Magnetization curves of an Ising model on the body-centred tetragonal lattice, with J₁, J₂, J₃ and J₅

The infinite body-centred tetragonal lattice consists of the integer points (x, y, z) with all three coordinates even or all odd, with metric R² = x² + y² + 3z². Each site has a spin σ = ±1, and H = Σ J σᵢσⱼ, counting each pair once, with couplings labelled by symmetry class.

class | R² | example | pairs per site
1 | 4 | (0,0,0) to (2,0,0) | 2
2 | 5 | (0,0,0) to (1,1,1) | 4
3 | 8 | (0,0,0) to (2,2,0) | 2
5 | 13 | (0,0,0) to (3,1,1) | 8

Bound the least energy per site E₀ at each magnetization M from 0 to 1, for (J₁, J₂, J₃, J₅) = (−4, 2, 3, 3), (20, 14, −20, 15), (3, −2, 1, 1), (5, 3, 1, −1) and (6, 5, 1, 2).

With spatial averages M = ⟨σ⟩ and C = ⟨σᵢσⱼ⟩, the energy per site is E = 2J₁C₁ + 4J₂C₂ + 2J₃C₃ + 8J₅C₅. An inequality that holds in every state of a small cluster can be averaged over all the cluster's symmetry images. That makes it a linear constraint on these moments in any configuration, periodic or not. Below, a, b, c, … are the values on a cluster's sites, in order, and brackets give the classes of their pairs. Coexisting domains of two structures attain the chord between their points (M, E). Kanamori's method proves a chord to be E₀ by writing E minus the chord as a sum of nonnegative terms.

For (−4, 2, 3, 3), E = −8C₁ + 8C₂ + 6C₃ + 24C₅. A search of periodic cells suggests these structures, with moments (M, C₁, C₂, C₃, C₅):
I: σ = −1 only where x ≡ 0 mod 2 (2-site cell); (0, 1, −1, 1, −1); E = −34
II: σ = −1 only at (0,0,0), with periods (0,2,0), (4,0,0), (2,0,2) (4-site cell); (1/2, 1/2, 0, 0, 0); E = −4
III: σ = +1 everywhere; (1, 1, 1, 1, 1); E = 30

On the pair a (0,0,0), b (3,1,1) [in class 5], L₁ = ⟨(1−a)(1−b)⟩ = 1 − 2M + C₅ ≥ 0.
On (0,0,0), (1,1,1) [in class 2], L₂ = ⟨(1−a)(1−b)⟩ = 1 − 2M + C₂ ≥ 0.
On the right triangle a (0,0,0), b (2,0,0), c (0,2,0) [ab, ac in class 1; bc in 3], ⟨(b+c−a)²⟩ = 3 − 4C₁ + 2C₃ ≥ 1, as the sum is odd, so L₃ = 1 − 2C₁ + C₃ ≥ 0.
On the tetrahedron a (2,0,0), b (0,2,0), c (−1,−1,1), d (1,1,1) [ad, bd in 2; ab, cd in 3; ac, bc in 5], ⟨(a+b+c+d−1)²⟩ = 5 − 8M + 4C₂ + 4C₃ + 4C₅ ≥ 1, so L₄ = 1 − 2M + C₂ + C₃ + C₅ ≥ 0.
Chord I–II is exact, as E − (60M − 34) = 22L₁ + 6L₂ + 4L₃ + 2L₄ ≥ 0.
On (0,0,0), (2,2,0) [in class 3], L₅ = ⟨(1−a)(1−b)⟩ = 1 − 2M + C₃ ≥ 0.
Chord II–III is exact, as E − (68M − 38) = 24L₁ + 8L₂ + 4L₃ + 2L₅ ≥ 0.

So in a field, with energy E − hM, M = 0 for 0 < h < 60, M = 1/2 for 60 < h < 68 and M = 1 for h > 68. A linear program at fixed M also bounds E₀, starting from the range that the one-site moment leaves each term alone (Fréchet's inequalities). The table gives its bound at the M of I and II as larger clusters are admitted, and the worst gap there, relative to the 34 by which I beats a random arrangement with the same M, which has E = 0.

M | 0 | 1/2 | gap
each term alone (Fréchet) | −46 | −8 | 35%
plus L on ≤ 3 sites | −38 | −4 | 12%
plus L on ≤ 4 sites | −34 | −4 | 0

For (20, 14, −20, 15), E = 40C₁ + 56C₂ − 40C₃ + 120C₅. The candidates are:
I: M = 0, E = −176
IV: σ = −1 only where x + y + z ≡ 0 mod 4 (4-site cell); (1/2, 0, 0, 1, 0); E = −40
III: M = 1, E = 176

On the tetrahedron a (0,0,0), b (0,2,0), c (1,1,1), d (3,1,1) [ab, cd in 1; ac, bc in 2; ad, bd in 5], ⟨(a+b+c+d−1)²⟩ = 5 − 8M + 4C₁ + 4C₂ + 4C₅ ≥ 1, so L₆ = 1 − 2M + C₁ + C₂ + C₅ ≥ 0.
Chord I–IV is exact, as E − (272M − 176) = 80L₁ + 16L₂ + 40L₆ + 40(1 − C₃) ≥ 0.
On (0,0,0), (2,0,0) [in class 1], L₇ = ⟨(1−a)(1−b)⟩ = 1 − 2M + C₁ ≥ 0.
Chord IV–III is exact, as E − (432M − 256) = 120L₁ + 56L₂ + 40L₇ + 40(1 − C₃) ≥ 0.
So M = 0 for 0 < h < 272, M = 1/2 for 272 < h < 432 and M = 1 for h > 432. At M = 0 the linear program's bound, with Fréchet's inequalities always kept, drops from −176 to −256 without L₆. No other single L matters there.

For (3, −2, 1, 1), E = 6C₁ − 8C₂ + 2C₃ + 8C₅. The candidates are:
V: σ = −1 only where x − y ≡ 0, 2 mod 8 (4-site cell); (0, 0, 1/2, 0, −1/2); E = −8
VI: σ = −1 only where x − y ≡ 0 mod 3 (3-site cell); (1/3, −1/3, 1/3, 1/3, −1/3); E = −20/3
III: M = 1, E = 8

On (0,0,0), (0,2,0), (3,1,1) [ab in 1; ac, bc in 5], (a+b+c)² ≥ 1 gives L₈ = 1 + C₁ + 2C₅ ≥ 0.
On the sites of L₆, ⟨(a+b−c+d−1)²⟩ = 5 − 4M − 4C₂ + 4C₅ ≥ 1, so L₉ = 1 − M − C₂ + C₅ ≥ 0.
On a (0,0,0), b (2,0,0), c (0,2,0), d (2,2,0), e (1,1,1) [ab, ac, bd, cd in 1; ae, be, ce, de in 2; ad, bc in 3], ⟨(a+b+c+d−e)²⟩ = 5 + 8C₁ − 8C₂ + 4C₃ ≥ 1, so L₁₀ = 1 + 2C₁ − 2C₂ + C₃ ≥ 0.
Chord V–VI is exact, as E − (4M − 8) = 2L₈ + 4L₉ + 2L₁₀ ≥ 0.
On the tetrahedron a (0,0,0), b (2,0,0), c (0,2,0), d (1,1,1) [ab, ac in 1; ad, bd, cd in 2; bc in 3], ⟨(a+b+c−d−1)²⟩ = 5 − 4M + 4C₁ − 6C₂ + 2C₃ ≥ 1, so L₁₁ = 2 − 2M + 2C₁ − 3C₂ + C₃ ≥ 0.
Chord VI–III is exact, as E − (22M − 14) = 6L₁ + 2L₇ + 2L₉ + 2L₁₁ ≥ 0.
So M = 0 for 0 < h < 4, M = 1/3 for 4 < h < 22 and M = 1 for h > 22. At M = 0 the linear program's bound drops from −8 to −10 without L₈, −11 without L₉ and −100/11 without L₁₀. No other single L matters there.

For (5, 3, 1, −1), E = 10C₁ + 12C₂ + 2C₃ − 8C₅. The candidates are:
VII: σ = −1 only where 3x − y ≡ 0, 2 mod 8 (4-site cell); (0, 0, −1/2, 0, 1/2); E = −10
VIII: σ = −1 only where 2x + y ≡ 0, 1 mod 5 (5-site cell); (1/5, −1/5, −1/5, −1/5, 2/5); E = −8
IX: σ = −1 only where 3x − y ≡ 0 mod 8 (4-site cell); (1/2, 0, 0, 1/2, 1/2); E = −3
X: σ = −1 only where 2x + y ≡ 0 mod 5 (5-site cell); (3/5, 1/5, 1/5, 1/5, 3/5); E = 0
III: M = 1, E = 16

On (0,0,0), (3,1,1), (1,3,1) [bc in 3; ab, ac in 5], (b+c−a)² ≥ 1 gives L₁₂ = 1 + C₃ − 2C₅ ≥ 0.
On the sites of L₈, (a+b−c)² ≥ 1 gives L₁₃ = 1 + C₁ − 2C₅ ≥ 0.
On the tetrahedron a (0,0,0), b (2,0,0), c (1,−1,1), d (1,1,1) [ab, cd in 1; ac, ad, bc, bd in 2], ⟨(a+b+c+d−1)²⟩ = 5 − 8M + 4C₁ + 8C₂ ≥ 1, so L₁₄ = 1 − 2M + C₁ + 2C₂ ≥ 0.
On the sites of L₁₀, ⟨(a+b+c+d+e)²⟩ = 5 + 8C₁ + 8C₂ + 4C₃ ≥ 1, so L₁₅ = 1 + 2C₁ + 2C₂ + C₃ ≥ 0.
Chord VII–VIII is exact, as E − (10M − 10) = L₁₂ + 3L₁₃ + 5L₁₄ + L₁₅ ≥ 0.
On the sites of L₁₀, ⟨(a+b+c+d+e−2)²⟩ = 9 − 20M + 8C₁ + 8C₂ + 4C₃ ≥ 1, so L₁₆ = 2 − 5M + 2C₁ + 2C₂ + C₃ ≥ 0.
On a (0,0,0), b (2,0,0), c (0,2,0), d (2,2,0), e (−1,−1,1), f (1,−1,1), g (−1,1,1), k (1,1,1), add these lines, whose means follow the arrows:
  −(b + c + d + e + f + g) − 2(a + k) → −10M
  bd + cd + ef + eg → 4C₁
  ae + af + ag + ak + bk + ck + dk → 7C₂
  bc + fg → 2C₃
  −(be + bg + ce + cf + df + dg) → −6C₅
Over 2⁸ states the least sum is −7, so L₁₇ = 7 − 10M + 4C₁ + 7C₂ + 2C₃ − 6C₅ ≥ 0.
Chord VIII–IX is exact, as E − ((50/3)M − 34/3) = (8/3)L₁₃ + (10/3)L₁₄ + (10/9)L₁₆ + (4/9)L₁₇ ≥ 0.
Chord IX–X is exact, as E − (30M − 18) = 8L₂ + 2L₇ + 4L₁₃ + 2L₁₆ ≥ 0.
Chord X–III is exact, as E − (40M − 24) = 12L₂ + 8L₇ + 2L₁₂ + 2L₁₃ ≥ 0.
So M = 0 for 0 < h < 10, M = 1/5 for 10 < h < 50/3, M = 1/2 for 50/3 < h < 30, M = 3/5 for 30 < h < 40 and M = 1 for h > 40. At M = 0 the linear program's bound drops from −10 to −92/9 without L₁₂, −44/3 without L₁₃, −13 without L₁₄ and −11 without L₁₅. No other single L matters there.

For (6, 5, 1, 2), E = 12C₁ + 20C₂ + 2C₃ + 16C₅. The candidates are:
I: M = 0, E = −22
XI: σ = −1 only at (0,0,0), (2,0,0), (0,2,0), with periods (4,0,0), (0,4,0), (2,2,2) (8-site cell); (1/4, 1/2, −1/2, 1/2, −1/2); E = −11
IV: M = 1/2, E = 2
XII: σ = −1 only at (0,0,0), with periods (4,0,0), (0,4,0), (2,2,2) (8-site cell); (3/4, 1/2, 1/2, 1/2, 1/2); E = 25
III: M = 1, E = 50

Chord I–XI is exact, as E − (44M − 22) = 8L₁ + 2L₄ + 6L₆ + 6L₁₄ ≥ 0.
On a (0,0,0), b (2,0,0), c (0,2,0), d (2,2,0), e (−1,1,1), f (1,1,1), add:
  −3(a + b + c + d) − 5(e + f) → −22M
  3ef + ab + ac + bd + cd → 7C₁
  2(ae + af + bf + ce + cf + df) → 12C₂
  ad + bc → 2C₃
  2(be + de) → 4C₅
Over 2⁶ states the least sum is −9, so L₁₈ = 9 − 22M + 7C₁ + 12C₂ + 2C₃ + 4C₅ ≥ 0.
Chord XI–IV is exact, as E − (52M − 24) = 10L₁ + 2L₆ + 3L₁₄ + L₁₈ ≥ 0.
On a (0,−2,0), b (2,−2,0), c (0,0,0), d (2,0,0), e (0,2,0), f (2,2,0), g (−1,−1,1), k (1,−1,1), l (3,−1,1), m (−1,1,1), o (1,1,1), p (3,1,1), add:
  −6(a + b + e + f + g + l + m + p) − 10(c + d + k + o) → −88M
  2(cd + ko) + ab + ac + bd + ce + df + ef + gk + gm + kl + lp + mo + op → 16C₁
  2(ck + co + dk + do) + ag + ak + bk + bl + cg + cm + dl + dp + em + eo + fo + fp → 20C₂
  ad + bc + cf + de + go + km + kp + lo → 8C₃
  al + am + ao + bg + bo + bp + cl + cp + dg + dm + eg + ek + ep + fk + fl + fm → 16C₅
Over 2¹² states the least sum is −36, so L₁₉ = 9 − 22M + 4C₁ + 5C₂ + 2C₃ + 4C₅ ≥ 0.
Chord IV–XII is exact, as E − (92M − 44) = 12L₁ + 15L₂ + 8L₇ + L₁₉ ≥ 0.
Chord XII–III is exact, as E − (100M − 50) = 16L₁ + 20L₂ + 2L₅ + 12L₇ ≥ 0.
So M = 0 for 0 < h < 44, M = 1/4 for 44 < h < 52, M = 1/2 for 52 < h < 92, M = 3/4 for 92 < h < 100 and M = 1 for h > 100.

The searches whose results were kept took 0.4 s, with candidate clusters and inequalities already listed.